Relaxation rate of a birth–death process with self-repressed production

A count n = 0, 1, 2, … rises by one at rate b(n) = 20/(n + 4) (self-repressed production) and falls by one at rate d(n) = n + 4n²/(n² + 4) (decay + sigmoidal predation). Bound the generator's gap Δ, with no cut-off on n.

Bounds are rounded outwards (lower ones down, upper ones up), and the constant B in Hardy's inequality is rounded up. Percentages come from the printed bounds.

For any observable f, the differences f(n+1) − f(n) decay under a tridiagonal matrix whose row n is −d(n), a(n) = b(n) + d(n+1), −b(n+1). Constants drop out, so its lowest level is Δ. A positive trial vector with successive ratios v(n) gives Chen's Barta-type bound Δ ≥ inf κ(n), κ = a(n) − d(n)/v(n−1) − b(n+1)v(n).
With v = 1, κ = (n⁶ + 11n⁵ + 67n⁴ + 201n³ + 756n² + 1284n + 1120)/[(n + 5)(n + 4)(n² + 2n + 5)(n² + 4)], and runs 2.8, 43/15, 2.25, 1.79, 1.53, 1.37, …. Its infimum is the limit n → ∞, so Δ ≥ 1.
With v = 7/6, κ = (3n⁷ + 66n⁶ + 434n⁵ + 1890n⁴ + 4867n³ + 15016n² + 24524n + 17920)/[21(n + 5)(n + 4)(n² + 2n + 5)(n² + 4)], and runs 32/15, 2.57, 213/91, 2.20, 2.18, 2.25, …. Its least value is at n = 0, so Δ ≥ 32/15.

From π(n+1)/π(n) = b(n)/d(n+1), the equilibrium π runs 0.111, 0.307, 0.307, 0.178, 0.070, 0.021, 0.0048, …, with median 2. Hardy's inequality gives Δ ≥ 1/(4B), where B is the largest product of a tail's probability and the resistance Σ1/(πb) between it and the median. From the unrounded π, the largest on each side are 0.418 × 0.814 for n ≤ 1 and 0.0972 × 2.95 for n ≥ 4. So Δ ≥ 1/(4 × 0.341) ≥ 0.733.

To force κ ≥ x, take p(n) = b(n+1)v(n) from the pivots p(n) = a(n) − x − b(n)d(n)/p(n−1):
n | b | d | a | p at x = 2.32, rounded down | at 2.34, up
0 | 5 | 0 | 6.8 | 4.48 | 4.46
1 | 4 | 1.8 | 8 | 4.07 | 4.05
2 | 10/3 | 4 | 355/39 | 3.5 | 3.48
3 | 20/7 | 75/13 | 352/35 | 3.02 | 2.99
4 | 2.5 | 7.2 | 635/58 | 2.66 | 2.59
5 | 20/9 | 245/29 | 532/45 | 2.44 | 2.24
6 | 2 | 9.6 | 673/53 | – | 1.79
7 | 20/11 | 567/53 | 2540/187 | – | 0.377
8 | 5/3 | 200/17 | 3692/255 | – | −39.8
As p(5) ≥ (6/5)b(6), continue with v = 6/5. Then κ(6 + j) − 2.32 ≥ (25j⁷ + 1227j⁶ + 24769j⁵ + 267109j⁴ + 1650774j³ + 5759792j² + 10248160j + 6866400)/[150(j + 11)(j + 10)(j² + 12j + 40)(j² + 14j + 53)] ≥ 0, so Δ ≥ 2.32. The pivot −39.8 shows that a finite block has a level at or below 2.34, so Δ ≤ 2.34.

The same two tests, with x optimized:
pivots kept | tail v | Δ ≥ | Δ ≤ | width over the best upper bound | seconds
2 | 11/9 | 2.281 | 4.66 | 102% | 0.4
3 | 5/4 | 2.289 | 3.48 | 51% | 0.4
5 | 6/5 | 2.3246 | 2.53 | 8.8% | 0.4
6 | 7/6 | 2.32980 | 2.395 | 2.8% | 0.4
8 | 8/7 | 2.33046 | 2.3342 | 0.16% | 0.3
9 | 9/8 | 2.33052 | 2.33116 | 0.027% | 0.3
11 | 10/9 | 2.33052 | 2.33055 | 0.0013% | 0.3

So 2.33052 ≤ Δ ≤ 2.33055, a width of 0.0013% of the upper bound. Hardy reaches 31% of that bound, and v = 7/6 reaches 92%. The test function n has ⟨b⟩/Var n ≈ 3.55/1.49, about 1.02 times that bound (uncertified).